The one-dimensional soft-Coulomb model of [H–H–He–H–H]³⁺

Three electrons on a continuous line repel by w(r) = 1/√(r² + 0.25), in atomic units. Fixed nuclei of charges 1, 1, 2, 1 and 1 at x = −3, −1.5, 0, 1.5 and 3 attract each with v(x) = −1/√((x + 3)² + 0.25) − 1/√((x + 1.5)² + 0.25) − 2/√(x² + 0.25) − 1/√((x − 1.5)² + 0.25) − 1/√((x − 3)² + 0.25). E is the lowest quartet, and E′ the second quartet. Nuclear repulsion is not included.

Bounds, including those on v and orbital energies, are rounded outwards (lower ones down, upper ones up). Gaps come from the printed numbers.

Cutting the line at ±8 with Neumann conditions can only lower E, and v ≥ −0.798 outside. With one, two or three electrons out there, their repulsion dropped and the rest bounded as below, the energy is at least −8.004 − 0.798 = −8.802, −4.798 − 2 × 0.798 = −6.394 or −3 × 0.798 = −2.394. So a lower bound for |x| < 8 holds on the whole line, up to −8.802.

At the nuclei, v(0) = −1/√9.25 − 1/√2.5 − 4 − 1/√2.5 − 1/√9.25 = −5.923, v(1.5) = −1/√20.5 − 1/√9.25 − 2/√2.5 − 2 − 1/√2.5 = −4.447 and v(3) = −1/√36.25 − 1/√20.5 − 2/√9.25 − 1/√2.5 − 2 = −3.677. Inside the cuts, orbitals 1 to 5 have energies of at least −4.798, −3.791, −3.350, −2.776, −2.343. Dropping w gives E ≥ −4.798 − 3.791 − 3.350 = −11.939.

A preliminary trial state gives E ≤ −10.48. Bazley's inequality w ≥ P[P(w + c)⁻¹P]⁻¹P − c holds for any projection P and shift c > 0. If P keeps the orbital products with energy under the cutoff −10.48 + 3c, all others stay at or above −10.48, and a finite matrix gives the bound. Projected singly, the pairs in the orbitals (1,2,3), even or odd under exchange, would trade means for harmonic means:
pair | number | ⟨w⟩ | 1/⟨1/(w + 0.3)⟩ − 0.3
(1,2) odd | 1 | 0.804 − 0.176 ≈ 0.628 | 0.557
(1,3) odd | 1 | 0.632 − 0.086 ≈ 0.546 | 0.489
(2,3) odd | 1 | 0.713 − 0.300 ≈ 0.413 | 0.346
First order is about −11.939 + 0.628 + 0.546 + 0.413 ≈ −10.352. The cutoff −9.58 keeps eleven quartets and gives −10.523. The best trial state's main configurations in the first eight orbitals have these uncertified weights.
orbitals | energy | in that matrix's lowest state | in the best trial state
(1,2,3) | −4.798 − 3.791 − 3.350 = −11.939 | 0.8995 | 0.8805
(1,3,4) | −4.798 − 3.350 − 2.776 = −10.924 | 0.0701 | 0.0820
(1,2,5) | −4.798 − 3.791 − 2.343 = −10.932 | 0.0299 | 0.0355
(3,4,5) | −3.350 − 2.776 − 2.343 = −8.469 | left out | 0.0006
(1,4,5) | −4.798 − 2.776 − 2.343 = −9.917 | 0.0002 | 0.0003
all others | – | 0.0003 | 0.0011

Rayleigh–Ritz with walls at ±8 gives upper bounds, and gaps are relative to w's effect, 1.45.
c | cutoff | Neumann states | lower | upper | gap | time
0.3 | −9.58 | 11 | −10.523 | −10.480 | 3.0% | 30 ms
0.7 | −8.38 | 31 | −10.498 | −10.483 | 1.0% | 30 ms
1.5 | −5.98 | 115 | −10.4898 | −10.4862 | 0.25% | 40 ms
3 | −1.48 | 499 | −10.48773 | −10.48701 | 0.050% | 0.14 s
5 | 4.52 | 1354 | −10.48733 | −10.48715 | 0.012% | 0.82 s
So −10.48733 ≤ E ≤ −10.48715. The trial state has ⟨Σw⟩ ≈ 1.32 and largest natural occupations 1.000, 0.998, 0.997, 0.003, with 0.427, 0.629, 0.888, 0.629 and 0.427 electrons nearest to x = −3, −1.5, 0, 1.5 and 3.

The same method encloses the other state.
state | bound without w (inside the cuts) | main orbitals and weight | lower | upper | minus E
second quartet | −11.365 | (1,2,4), 91% | −9.89112 | −9.89088 | [0.59603, 0.59645]

Moving the five nuclei gives:
spacings | nuclear repulsion | that plus E | E′ − E
0.5, 0.5, 0.5, 0.5 | 6w(0.5) + 5w(1) + 2w(1.5) + w(2) = 14.7074 | [0.4399, 0.4447] | [0.9596, 0.9678]
1, 1, 1, 1 | 6w(1) + 5w(2) + 2w(3) + w(4) = 8.6976 | [−3.4967, −3.4948] | [0.8780, 0.8819]
1.5, 1.5, 1.5, 1.5 | 6w(1.5) + 5w(3) + 2w(4.5) + w(6) = 6.0465401 | [−4.44079, −4.44060] | [0.59603, 0.59645]
2, 2, 2, 2 | 6w(2) + 5w(4) + 2w(6) + w(8) = 4.6077 | [−4.66740, −4.66645] | [0.43117, 0.43351]
3, 3, 3, 3 | 6w(3) + 5w(6) + 2w(9) + w(12) = 3.1084 | [−4.73709, −4.73669] | [0.23868, 0.23946]
The total falls at each step outwards.